Jaynes–Cummings–Hubbard model on the checkerboard lattice at filling 2

Each site of the infinite checkerboard lattice (a square lattice with both diagonals in every second square) holds any number of photons a, and one two-level atom with lowering operator σ, so that n = a†a + σ†σ counts excitations. A site has 4 square bonds and 2 diagonal bonds.
H = −Σ_square K_ij − Σ_diagonal K_ij + Σ u_i, with K_ij = a_i†a_j + h.c. and u = −100(a†σ + σ†a).
Bound e, the lowest energy per site at mean density ⟨n⟩ = 2.

Bounds and percentage ranges are rounded outwards (lower ends down, upper ends up). Gaps and other percentages come from the printed numbers.

Anderson's bound writes H as a sum of overlapping cluster Hamiltonians h, each at least its lowest level. A chemical potential handles the density: replacing u by v = u + 40n shifts e by 80. Each h conserves N = Σ n, so small N can be diagonalized (levels at or near the minimum are rounded down, to certified floors). For the tail of large N, h is bounded by a sum of one-site floors, since ±K_ij ≤ n_i + n_j, and a tangent to the lower polariton, −100√n, gives u ≥ −103 − (2500/103)n.
A square bond has h = −K₁₂ + (1/6)(v₁ + v₂). For N = 0…7 the lowest levels are 0, −10.507, −20.148, −21.795, −22.5218, −22.481, −21.898, −20.902. For whole n the floor is (167/103)n − 103/6 ≥ 1.6n − 103/6 on each end, so h ≥ 1.6N − 103/3, which is at least −21.5334 from N = 8 on.
A diagonal bond has the same h as a square bond.
So e ≥ −80 + 2 × (−22.5218) − 22.5218 ≥ −147.566.

Trial states bound e from above. The best Gutzwiller product of one-site states that was found has probabilities P(0), P(1), … ≈ 0.001, 0.254, 0.521, 0.194, 0.028, 0.002, <0.001, … with |⟨a⟩| = 1.11 and |⟨σ⟩| = 0.39. From its unrounded amplitudes, on-site energy −138.6988 and hopping −7.3635 give e ≤ −146.062. Products of clusters of 2 sites, holding 1/4 of the square bonds, give −146.077. Those of 3 sites, holding 1/3 of the square bonds and 1/3 of the diagonal bonds, give −146.095.

In the table, a cluster's bonds first have equal weights within a class, each with its share of its ends. Then each u, n and bond gets its own weight. The chemical potential is optimized for every entry. Sectors up to the listed N (lower for a row's smaller clusters) are certified one by one, on symmetric states, which hold the lowest level by Perron–Frobenius. A 4-clique is four mutually bonded sites. Gaps from the reweighted bounds to −146.095 are relative to T = 7.37, the size of the hopping energy in the cluster product.
clusters | sites | N ≤ | states in the largest sector | e ≥ (equal) | e ≥ (reweighted) | gap | seconds
bonds | 2, 2 | 18 | 37 | −147.566 | −147.566 | 20% | 0.2
pairs of adjacent bonds of one class | 3, 3 | 19 | 742 | −147.031 | −147.005 | 12% | 3
triangles | 3 | 13 | 352 | −146.993 | −146.993 | 12% | 0.4
4-rings + diagonal bonds | 4, 2 | 16 | 1517 | −147.048 | −147.029 | 13% | 0.8
4-cliques | 4 | 16 | 1517 | −146.736 | −146.736 | 8.7% | 0.5

At the optimum the 4-site cluster has N = 8, and P(n) ≈ 0.001, 0.223, 0.566, 0.193, 0.016, 0.001, <0.001, …, against 0.001, 0.252, 0.524, 0.194, 0.027, 0.002, <0.001, … in the cluster product. Thus −146.736 ≤ e ≤ −146.095, and the Gutzwiller bound is too high by 0.44% to 9.2% of T.

With the hopping scaled by s, using reweighted 4-cliques:
s | e ≥ | Gutzwiller e ≤
1/4 | −141.827 | −141.470
1/2 | −143.137 | −142.631
3/4 | −144.862 | −144.268
5/4 | −148.686 | −147.936
3/2 | −150.683 | −149.864
2 | −154.776 | −153.828
As e is concave in s, the true hopping energy at s = 1 is at least (−154.776 + 146.095)/1 = −8.681 and at most (−146.095 + 143.137)/0.5 = −5.916.